Counting the levels of a harmonic trap with a Gaussian plug

In the continuum in three dimensions, H = −½∇² + V(r) (ħ = 1, unit mass), with V(r) = r²/2 + 5e^(−2r²). For E = 9, 7 and 4.5, limit the number N(ℓ) of levels below E with angular momentum ℓ, and the total Σ(2ℓ + 1)N(ℓ).

Limits and their constants are rounded outwards to the digits shown (lower ones down, upper ones up), before being turned into whole counts. The tables' limits and the percentages come from the printed numbers.

In t = ln r, N(ℓ) counts the levels of −d²/dt² − q below −λ², where λ = ℓ + ½ and q = r²(E − V)/0.5. At E = 9, q = 18r² − r⁴ − 10r²e^(−2r²), which peaks at r ≈ 3.0 and vanishes at 4.24. As q ≤ 81 ≤ 9.5², only ℓ ≤ 8 can count (Hardy). Each nodal interval needs its own share of ∫q₊^p dt, where q₊ = max(q, 0) (Bargmann for p = 1, otherwise Glaser–Martin–Grosse–Thirring):
∫q₊ dt ≈ 78.500, times 1/2, gives N ≤ 39.26/λ
∫q₊² dt ≈ 4334.6, times 3/16, gives N ≤ 812.8/λ³
∫q₊⁴ dt ≈ 1.9649×10⁷, times 945/8192, gives N ≤ 2267000/λ⁷
Solvable wells in t, with y ∝ r^b, give both limits. Morse's c + A(2y − y²) has ⌈(√A − √(λ² − c))/|b| − ½⌉ levels. A negative count means none. Interval arithmetic proves:
(a) Aimed at ℓ = 0, y = (r/3)² allows q ≥ −1.96 + 82(2y − y²), so N ≥ ⌈4.027 − √(λ² + 1.96)/2⌉.
(b) Aimed at ℓ = 6, y = (r/3)² allows q ≤ 1 + 80(2y − y²), so N ≤ ⌈3.973 − √(λ² − 1)/2⌉ for λ² > 1.
(c) Aimed at ℓ = 0, y = (r/3.1)² allows q ≤ 87(2y − y²), so N ≤ ⌈4.164 − λ/2⌉.
The table has the three integral limits that depend on λ, which are to be rounded down, and the lettered ones, which are to be rounded up. Then come the range that all the limits prove, and the true N from a validated node count.
ℓ | p=1 | p=2 | p=4 | (a) | (b) | (c) | proved | N
0 | 78.6 | 6510 | 291000000 | 3.28 | none | 3.92 | 4 | 4
1 | 26.2 | 241 | 133000 | 3.001 | 3.42 | 3.42 | 4 | 4
2 | 15.8 | 52.1 | 3720 | 2.59 | 2.83 | 2.92 | 3 | 3
3 | 11.3 | 18.96 | 353 | 2.14 | 2.30 | 2.42 | 3 | 3
4 | 8.73 | 8.92 | 60.7 | 1.67 | 1.78 | 1.92 | 2 | 2
5 | 7.14 | 4.89 | 14.9 | 1.18 | 1.27 | 1.42 | 2 | 2
6 | 6.04 | 2.96 | 4.63 | 0.70 | 0.77 | 0.92 | 1 | 1
7 | 5.24 | 1.93 | 1.70 | 0.21 | 0.26 | 0.42 | 1 | 1
8 | 4.62 | 1.33 | 0.71 | −0.29 | −0.24 | −0.08 | 0 | 0
The total is exactly 4 + 12 + 15 + 21 + 18 + 22 + 13 + 15 = 120. For ℓ ≤ 8, Bargmann alone allows 678, and all the integrals 465. Numerically, as λ rises from ½, N drops at λ ≈ 1.674, 3.928, 5.993 and 8.000. These have Σλ ≈ 19.595 and Σλ³ ≈ 792.54, which are 50% and 98% of their Lieb–Thirring limits, 39.26 and 812.8.

At E = 7, q = 14r² − r⁴ − 10r²e^(−2r²), which peaks at r ≈ 2.6 and vanishes at 3.74. As q ≤ 49 ≤ 7.5², only ℓ ≤ 6 can count. The integrals are about 46.500, 1571.3 and 2623200, so N ≤ 23.26/λ, 294.7/λ³ and 302700/λ⁷.
(a) Aimed at ℓ = 0, y = (r/2.6)² allows q ≥ −2.25 + 50(2y − y²), so N ≥ ⌈3.035 − √(λ² + 2.25)/2⌉.
(b) Aimed at ℓ = 0, y = (r/2.8)² allows q ≤ 54(2y − y²), so N ≤ ⌈3.175 − λ/2⌉.
ℓ | p=1 | p=2 | p=4 | (a) | (b) | proved | N
0 | 46.6 | 2360 | 38800000 | 2.24 | 2.93 | 3 | 3
1 | 15.6 | 87.4 | 17800 | 1.97 | 2.43 | 2–3 | 3
2 | 9.31 | 18.9 | 496 | 1.57 | 1.93 | 2 | 2
3 | 6.65 | 6.88 | 47.1 | 1.13 | 1.43 | 2 | 2
4 | 5.17 | 3.24 | 8.11 | 0.66 | 0.93 | 1 | 1
5 | 4.23 | 1.78 | 1.99 | 0.18 | 0.43 | 1 | 1
6 | 3.58 | 1.08 | 0.62 | −0.31 | −0.07 | 0 | 0
The total, 56, is bracketed by 3 + 6 + 10 + 14 + 9 + 11 = 53 and 3 + 9 + 10 + 14 + 9 + 11 = 56.

At E = 4.5, q = 9r² − r⁴ − 10r²e^(−2r²), which peaks at r ≈ 2.1 and vanishes at 0.236 and 3.00. As q ≤ 20.25 ≤ 4.5², only ℓ ≤ 3 can count. The integrals are about 17.764, 256.50 and 74529, so N ≤ 8.882/λ, 48.10/λ³ and 8598/λ⁷.
(a) Aimed at ℓ = 0, y = (r/2.1)² allows q ≥ −2.36 + 22(2y − y²), so N ≥ ⌈1.845 − √(λ² + 2.36)/2⌉.
(b) Aimed at ℓ = 0, y = (r/2.2)² allows q ≤ 21(2y − y²), so N ≤ ⌈1.792 − λ/2⌉.
ℓ | p=1 | p=2 | p=4 | (a) | (b) | proved | N
0 | 17.8 | 385 | 1110000 | 1.03 | 1.55 | 2 | 2
1 | 5.93 | 14.3 | 504 | 0.77 | 1.05 | 1–2 | 1
2 | 3.56 | 3.08 | 14.1 | 0.37 | 0.55 | 1 | 1
3 | 2.54 | 1.13 | 1.34 | −0.07 | 0.05 | 0–1 | 0
The total, 10, is bracketed by 2 + 3 + 5 = 10 and 2 + 6 + 5 + 7 = 20.

Where the rounded working above lands on a short decimal, the bound is taken one unit further out, to allow for the digits not shown.